Ground state of 11 particles with the Coulomb repulsion 1/r on a cone

11 identical classical particles lie on the cone z = 4ρ, ρ ≤ 1 (ρ is the distance from the z axis). Each of the 55 pairs adds v = 1/r, with r the straight-line distance. Enclose the lowest energy E₀ over all configurations.

Bounds, including the cost of any other n, are rounded outwards (lower ones down, upper ones up). Gaps come from the printed bounds.

The tangent in r² at r = 3.15 gives v ≥ 0.47619 − 0.015997r² (rounded outwards). All points lie in a ball of squared radius 289/64, so Σ_pairs r² ≤ 34969/64, and E₀ ≥ 17.4. A regular 11-gon at ρ = 1 has the distances 0.563, 1.081, 1.511, 1.819, 1.98. Unrounded, they give v = 1.77, 0.925, 0.662, 0.550, 0.505, so E₀ ≤ 48.6.

The best of 600 numerical descents (point group Cs), with its particles grouped by place on the meridian, and with distances and energies from the unrounded positions:
particles | ρ | z | azimuths φ (°) | nearest r | Σv within
1 | 0 | 0 | – | 0.744 | 0
1 | 0.18 | 0.722 | 180 | 0.744 | 0
1 | 0.362 | 1.45 | 0 | 0.908 | 0
2 | 0.601 | 2.403 | 103 257 | 1.171 | 0.85399
6 | 1 | 4 | 0 59 120 180 240 301 | 0.99 to 1 | 10.96470
Pairs between rows add 1.34426 (1 with 2), 0.66914 (1 with 3), 0.80731 (1 with 4), 1.45521 (1 with 5), 1.10103 (2 with 3), 1.12279 (2 with 4), 1.74836 (2 with 5), 1.63325 (3 with 4), 2.17562 (3 with 5), 6.18037 (4 with 5). The total, verified and rounded up, gives E₀ ≤ 30.0561.

Let K(x, x′) = Σ_m K_m(s, s′) cos m(φ − φ′), s being the place on the meridian. If each K_m is a positive semidefinite form in a few functions of s, then Σ_ij K, with i = j included, is a sum of squares. Subtracting it and sharing the one-body terms among the pairs gives E₀ ≥ 55 min [v − 2K(x, x′) + W(x) + W(x′)] with W = −K(x, x)/10. With functions adapted to the trial configuration above, a semidefinite program picks K at sampled positions, and the minimum is then bounded rigorously on small cells that cover all positions. Its dual, the relaxed optimum, is a pair distribution that no configuration need have. The table gives its (uncertified) particle count and mean z in zones cut midway between the rows above. Gaps are relative to 11a|v′(a)| = 11.1, with a = 0.989 the median nearest distance.
functions for m = 0, 1, … | relaxed optimum | lower bound | gap | seconds
5 1 | 1.69 at ≈0, 0.41 at 0.99, 0.93 at 1.56, 1.33 at 2.07, 6.64 at 3.96 | 27.11 | 27% | 6.4
6 3 1 | 1.7 at ≈0, 0.35 at 0.87, 1.4 at 1.43, 1.52 at 2.48, 6.03 at 3.98 | 28.82 | 11% | 5.4
8 5 3 2 1 | 1.28 at ≈0, 1.3 at 0.94, 0.42 at 1.58, 2.18 at 2.37, 5.82 at 3.99 | 29.863 | 1.7% | 8.8
11 8 6 4 3 1 1 | 1 at ≈0, 1 at 0.72, 1.03 at 1.45, 2.15 at 2.44, 5.82 at 4 | 30.0280 | 0.25% | 11
13 12 10 8 6 5 3 2 1 1 | 1 at ≈0, 1 at 0.72, 1.01 at 1.44, 2.13 at 2.43, 5.86 at 4 | 30.0336 | 0.20% | 17

A harmonic costs nothing on a thin ring where its own sum vanishes. On the trial's largest row, the unrounded angles give Σ_ij cos m(φ − φ′) = 0.0007, 0.001, 2×10⁻⁶, 0.005, 0.02, 35.93, 0.03, 0.02, 0.0001 for m = 1 to 9. Of the best kernel's gap of 0.0225 (with shares from unrounded values), 25% is the trial's Σ_ij K, led by m = 0 (21%). Passing from sampled positions to whole cells loses 64%, and the rest is pairs above the minimum.

The number n of particles with z < 3.25 is 5 in the trial and 5.14 in the best kernel's relaxed optimum. Once n is fixed, pairs with two, one or no particles there can have separate minima. For n = 5 a new kernel gives 10 × 0.5078183 + 30 × 0.5553079 + 15 × 0.5543169 ≥ 30.0521. One more kernel is made for n = 0 to 4 together and one for n = 6 to 11 together (48 s in all), and each n takes the best bound from any kernel, the earlier ones included:
n | E, at least
0 to 2 | 31.4885
3 | 31.0699
4 | 30.5025
5 | 30.0521
6 | 30.2486
7 | 30.7422
8 to 11 | 31.2680
Every ground state thus has n = 5, and any other n costs at least 0.19 more. In all, 30.0521 ≤ E₀ ≤ 30.0561, a gap of 0.036% against the tangent's 114%.